Casimir inequalities for the spin-½ Heisenberg trimerized chain

Each cell n ∈ ℤ has spins aₙ, bₙ and cₙ of length ½ (ħ = 1), and

H = Σₙ [−aₙ·bₙ − bₙ·cₙ + 2 cₙ·aₙ₊₁].

Bound the ground-state energy per cell, e, in exact rationals by adding angular momenta.

Bounds and percentage ranges are rounded outwards (lower ends down, upper ends up). The gap and percentages come from the printed bounds.

Averaged over n, let x = ⟨aₙ·bₙ + bₙ·cₙ⟩/2 and y = ⟨cₙ·aₙ₊₁⟩, so that e = −2x + 2y. A block here is two groups of spins, with one coupling inside each and one between them. The pairs in a group of total length A add up to [A(A + 1) − Σs(s + 1)]/2, and groups of lengths A ≥ B have a scalar product in [−B(A + 1), AB]. A block's lowest level, averaged over its images under the lattice's symmetries, is a linear inequality on the means, and a linear program combines these.

Single bonds give x ≤ 1/4 and y ≥ −3/4, so e ≥ −1/2 − 3/2 = −2. Such blocks of three, four, five or six gain nothing in x and y alone.

All two-group blocks of up to six among seven consecutive spins (ordered a₁, b₁, c₁, a₂, …), with 12 unknowns, stay at −2.

From above, take products of blocks in which two groups at full length are coupled to their least total spin. The projection theorem gives the moments, and a bond between blocks has their product. Periods of 1, 2 and 3 cells were searched.
- Single spins, repeated every two cells: point a₁, b₁, c₁ up and a₂, b₂, c₂ down. Then x = 1/4 and y = −1/4, so e ≤ −1.
- Pairs, repeated every cell: couple c₁ with a₂ to a singlet, so that ⟨c₁·a₂⟩ = −3/4; point b₁ up. Then x = 0 and y = −3/4, so e ≤ −3/2 = −1.5.
- Up to five spins: nothing lower was found.

Numerically, weighted clusters of 13 spins certify e ≥ −1.6959 (1 s for the best cluster tried), and a matrix-product state of bond dimension 32 certifies e ≤ −1.6925 (2 s). The gap between the rational bounds −2 and −3/2 is 0.500, about 30% of |e| ≈ 1.6925. By the numerical bounds, the rational lower bound's own error is 60 to 62% of that gap.

The matrix-product state has x = 0.155 and y = −0.691 (uncertified). Its excess over −2 is the sum of each inequality's slack times its multiplier:

inequality | slack | multiplier | product
x ≤ 1/4 | 0.095 | 2 | 0.190
y ≥ −3/4 | 0.059 | 2 | 0.118

These products, from the rounded means, add up to 0.308.